Ground-space overlaps and the gap of a qutrit chain with a matrix-product ground state

On an infinite chain with the states |0⟩, |1⟩, |2⟩, Ω has amplitudes ⋯A(s₁)A(s₂)⋯, where
A(0) = [[2,0,0], [0,1,0], [0,0,1]]
A(1) = [[0,2,0], [0,0,1], [0,0,0]]
A(2) = [[0,0,0], [1,0,0], [0,2,0]]
In H = Σhᵢ, each h projects 3 adjacent sites on the kernel of their density matrix in Ω. Bound the bulk gap Δ.

All bounds are rounded outwards (lower ones down, upper ones up). Percentages come from the printed bounds.

The entries of A(s₁)A(s₂)A(s₃) give the 3-site states that occur in Ω:
(1,1): 8|000⟩ + 4|012⟩ + 2|102⟩ + 4|120⟩
(1,2): 8|001⟩ + 4|010⟩ + 2|100⟩ + 4|112⟩ + 4|121⟩
(1,3): 4|011⟩ + 2|101⟩ + 2|110⟩
(2,1): |002⟩ + 2|020⟩ + 2|122⟩ + 4|200⟩ + 2|212⟩
(2,2): |000⟩ + 2|012⟩ + 2|021⟩ + 2|102⟩ + 2|120⟩ + 4|201⟩ + 2|210⟩
(2,3): |001⟩ + |010⟩ + |100⟩ + 2|121⟩ + 2|211⟩
(3,1): 2|022⟩ + 2|202⟩ + 4|220⟩
(3,2): 2|002⟩ + 2|020⟩ + 2|200⟩ + 4|212⟩ + 4|221⟩
(3,3): |000⟩ + 2|021⟩ + 2|201⟩ + 2|210⟩
They span 9 of 27 dimensions. Products of length 2 span all 3×3 matrices and 3 sites have exactly 9 zero-energy states. So on any longer stretch those differ only by their end indices, and Ω is the infinite chain's only one.

Lower bounds. Let εₘ be the least nonzero level of m consecutive terms with open ends. Terms more than 2 apart commute, so their products are ≥ 0, and ‖h‖ ≤ 1. Squaring the block and adding its translates, as Knabe did, then gives Δ ≥ (mεₘ − 2²)/(m − 2), which no length below makes positive. A semidefinite program also finds a γ for which H² − γH splits into positive m-term pieces and positive distant products, so Δ ≥ γ.
m | largest matrix | εₘ ≥ | unknowns in the program | γ | seconds
3 | 51 | 0.2433 | 458 | 0.0353 | 0.2
4 | 141 | 0.2753 | 4210 | 0.205 | 19
5 | 393 | 0.2992 | – | not run | 0.5

The transfer map E(X) = ΣA(s)XA(s)ᵀ is [[4,4,0], [1,1,1], [0,4,1]] on X₁₁,X₂₂,X₃₃, [[2,2], [2,1]] on X₁₂,X₂₃ (likewise transposed) and 2 on X₁₃ (likewise transposed). From (x − 2)²(x² − 3x − 2)²(x³ − 6x² + x + 16) = 0 its top eigenvalue is λ = 5.222, with left eigenvector L = diag(1, 1.222, 0.2894) and right R = diag(1, 0.3054, 0.2894). The next in modulus is 3.56, so the correlation length is 2.61.

Inner products of n-site ground states are entries of Eⁿ, here block by block:
E²: [[20,20,4], [5,9,2], [4,8,5]]; [[8,6], [6,5]]; 4
E³: [[100,116,24], [29,37,11], [24,44,13]]; [[28,22], [22,17]]; 8
They fix δ = ‖G_XY G_YZ − G_XYZ‖, where G projects on the zero-energy states of adjacent stretches X, Y, Z. Following Fannes, Nachtergaele and Werner, cover the chain by blocks XY of m terms, s = |X| = |Z| sites apart. Each is at least εₘ(1 − G), and those projectors add up to an operator with gap at least 1 − 2δ. Averaging over the s placements gives Δ ≥ (s/m)εₘ(1 − 2δ):
3+2+3 sites: δ ≤ 0.466, Δ ≥ (3/3)·0.2433·0.068 ≥ 0.0165
3+3+3 sites: δ ≤ 0.317, Δ ≥ (3/4)·0.2753·0.366 ≥ 0.0755
4+3+4 sites: δ ≤ 0.316, Δ ≥ (4/5)·0.2992·0.368 ≥ 0.0880
Nachtergaele's martingale method instead sorts an excitation by the leftmost site Z at which it leaves the ground space. If YZ has n sites and m terms, X is infinite and δ√n < 1, then Δ ≥ εₘ(1 − δ√n)²/m:
∞+4+1 sites: δ ≤ 0.259, δ√5 ≤ 0.58, Δ ≥ 0.2433·0.42²/3 ≥ 0.0143
∞+5+1 sites: δ ≤ 0.177, δ√6 ≤ 0.434, Δ ≥ 0.2753·0.566²/4 ≥ 0.0220
∞+6+1 sites: δ ≤ 0.12, δ√7 ≤ 0.318, Δ ≥ 0.2992·0.682²/5 ≥ 0.0278

One site has density matrix [[0.586,0,0], [0,0.207,0], [0,0,0.207]]. A single mode Σₓe^(ikx)(Oₓ − ⟨O⟩)Ω is orthogonal to Ω, so Δ is at most its energy f/S, where f and S are the Fourier sums over all x of ⟨O₀†HOₓ⟩ and of the connected Cₓ = ⟨O₀†Oₓ⟩. Cₓ and S come from unrounded values. Leaving out each O that repeats a bound:
O | ⟨O⟩ | C₀, C₁, C₂ | f | k | S | Δ ≤
|0⟩⟨0| | 0.586 | 0.243, 0.0711, 0.0180 | 0.432 + 0.0499 cos k − 0.0638 cos 2k | 0 | 0.455 | 0.919
|0⟩⟨1| | 0 | 0.207, 0.0704, 0.0436 | 0.351 + 0.0265 cos k − 0.0239 cos 2k | 0 | 0.625 | 0.566
|1⟩⟨0| | 0 | 0.586, 0.0704, 0.0436 | 1.047 − 0.4339 cos k − 0.2163 cos 2k | 0 | 1.004 | 0.396
|1⟩⟨2| | 0 | 0.207, 0.0376, 0.0144 | 0.379 − 0.0304 cos k − 0.0378 cos 2k | 0 | 0.329 | 0.945
Optimizing a plane wave of one tensor that replaces the A's on 1, 2, 3, 4 sites (18, 54, 162, 486 parameters, 2 s) gives Δ ≤ 0.237, 0.234, 0.231, 0.230 at k = 0.

So 0.205 ≤ Δ ≤ 0.230, a width of 11% of the upper bound. Overlapping blocks reach 38% of the upper bound, and the martingale method 12%.